H₂⁺ in a hard spheroid

Let r₁ and r₂ be the distances from z = −1.5 and z = 1.5 on the axis. An electron is kept to r₁ + r₂ < 9, with ψ = 0 on the boundary and H = −½∇² − 1/r₁ − 1/r₂, in atomic units. Enclose E, the lowest level with L_z = 1, in the 3D continuum.

Bounds are rounded outwards (lower ones down, upper ones up), as are the least and greatest ratios before they are added. Gaps come from the printed numbers.

Removing the wall and merging the charges gives E ≥ −1/2.

With ξ, η = (r₁ ± r₂)/3 and ψ = (x + iy) f(ξ)g(η), 2r₁r₂(H − ε)ψ/ψ = α(ξ) + β(η), where
  αf = (1 − ξ²)f″ − 4ξf′ − (4.5εξ² + 6ξ)f,
  βg = (η² − 1)g″ + 4ηg′ + 4.5εη²g.
For positive f and g that vanish at the wall, min α + min β ≥ 0 proves E ≥ ε, and max α + max β ≤ 0 proves E ≤ ε, since (H − ε)ψ/ψ then has one sign (Barta). Put ξ = 1 + 2t in f and η = 1 − 2t in g, with derivatives in t from now on. When a quotient's numerator and denominator are expanded in t^j(1 − t)^(n − j), it is a weighted mean of the ratios of their coefficients.

At ε = −0.27:
  αf = −(t + t²)f″ − (2 + 4t)f′ − (4.785 + 7.14t − 4.86t²)f, and a finite α needs f″(1) = −3f′(1),
  f = (1 − t)(48 − 74t + 52t² − 19t³ + 3t⁴) = 48 − 122t + 126t² − 71t³ + 22t⁴ − 3t⁵,
  α = (14.32 − 12.63t + 80.82t² − 234.005t³ + 254.025t⁴ − 113.76t⁵ + 14.58t⁶)/(48 − 74t + 52t² − 19t³ + 3t⁴),
  with ratios 14.32/48 ≈ 0.2983, 73.29/214 ≈ 0.3425, 232.47/402 ≈ 0.5783, 249.375/409 ≈ 0.6097, 125.43/238 ≈ 0.5270, 38.325/75 ≈ 0.5110, 3.35/10 ≈ 0.3350.
  βg = −(t − t²)g″ − (2 − 4t)g′ − (1.215 − 4.86t + 4.86t²)g,
  g = 8 − 4t + 5t² − 2t³ + t⁴,
  β = (−1.72 − 2.26t + 9.605t² − 9.83t³ − 7.235t⁴ + 14.58t⁵ − 4.86t⁶)/(8 − 4t + 5t² − 2t³ + t⁴),
  with ratios −1.72/8 ≈ −0.2150, −12.58/44 ≈ −0.2859, −27.495/105 ≈ −0.2619, −28.41/138 ≈ −0.2059, −27.495/105 ≈ −0.2619, −12.58/44 ≈ −0.2859, −1.72/8 ≈ −0.2150.
Since 0.298 − 0.286 > 0, E ≥ −0.27.

At ε = −0.24:
  αf = −(t + t²)f″ − (2 + 4t)f′ − (4.92 + 7.68t − 4.32t²)f,
  f = (1 − t)(19 − 29t + 20t² − 7t³ + t⁴) = 19 − 48t + 49t² − 27t³ + 8t⁴ − t⁵,
  α = (2.52 − 9.24t + 34.4t² − 90.44t³ + 95.24t⁴ − 37.92t⁵ + 4.32t⁶)/(19 − 29t + 20t² − 7t³ + t⁴),
  with ratios 2.52/19 ≈ 0.1326, 5.88/85 ≈ 0.0692, 26/160 ≈ 0.1625, 5.16/163 ≈ 0.0317, −24.28/95 ≈ −0.2556, −12.24/30 ≈ −0.4080, −1.12/4 ≈ −0.2800.
  βg = −(t − t²)g″ − (2 − 4t)g′ − (1.08 − 4.32t + 4.32t²)g,
  g = 9 − 4t + 5t² − 2t³ + t⁴,
  β = (−1.72 − 2.8t + 12.44t² − 14.96t³ − 3.32t⁴ + 12.96t⁵ − 4.32t⁶)/(9 − 4t + 5t² − 2t³ + t⁴),
  with ratios −1.72/9 ≈ −0.1911, −13.12/50 ≈ −0.2624, −27.36/120 ≈ −0.2280, −27.6/158 ≈ −0.1747, −27.36/120 ≈ −0.2280, −13.12/50 ≈ −0.2624, −1.72/9 ≈ −0.1911.
Since 0.163 − 0.174 < 0, E ≤ −0.24.

Polynomials fitted to flatten α and β do better, and are checked exactly. Numerical solutions guide the fits and each ε. The ranges are taken at ε ≈ E, and gaps are relative to the free level's binding 1/8 for charge 1. Degree 2 gave no enclosure.
degree | range of α | range of β | lower | upper | relative gap | seconds
3 | 2.4 | 0.034 | −0.49 | −0.13 | 2.9 | 0.2
4 | 0.38 | 3.4e-4 | −0.285 | −0.240 | 0.36 | 0.2
6 | 0.014 | 1.8e-6 | −0.2546 | −0.2533 | 0.010 | 0.1
8 | 8.9e-4 | 5.9e-9 | −0.254080 | −0.254000 | 6.4e-4 | 0.2
11 | 5.6e-6 | 1.3e-11 | −0.25404062 | −0.25404011 | 4.1e-6 | 0.2
15 | 6.4e-9 | 9.0e-16 | −0.25404036686 | −0.25404036628 | 4.6e-9 | 0.2
α and β approach the separation constants 0.2348 and −0.2348 (uncertified).

Scaling the wall and both foci together:
focus's z | lower | upper
1.05 | −0.00852 | −0.00851
1.35 | −0.20960 | −0.20959
1.5 | −0.25405 | −0.25404
2.1 | −0.30700 | −0.30699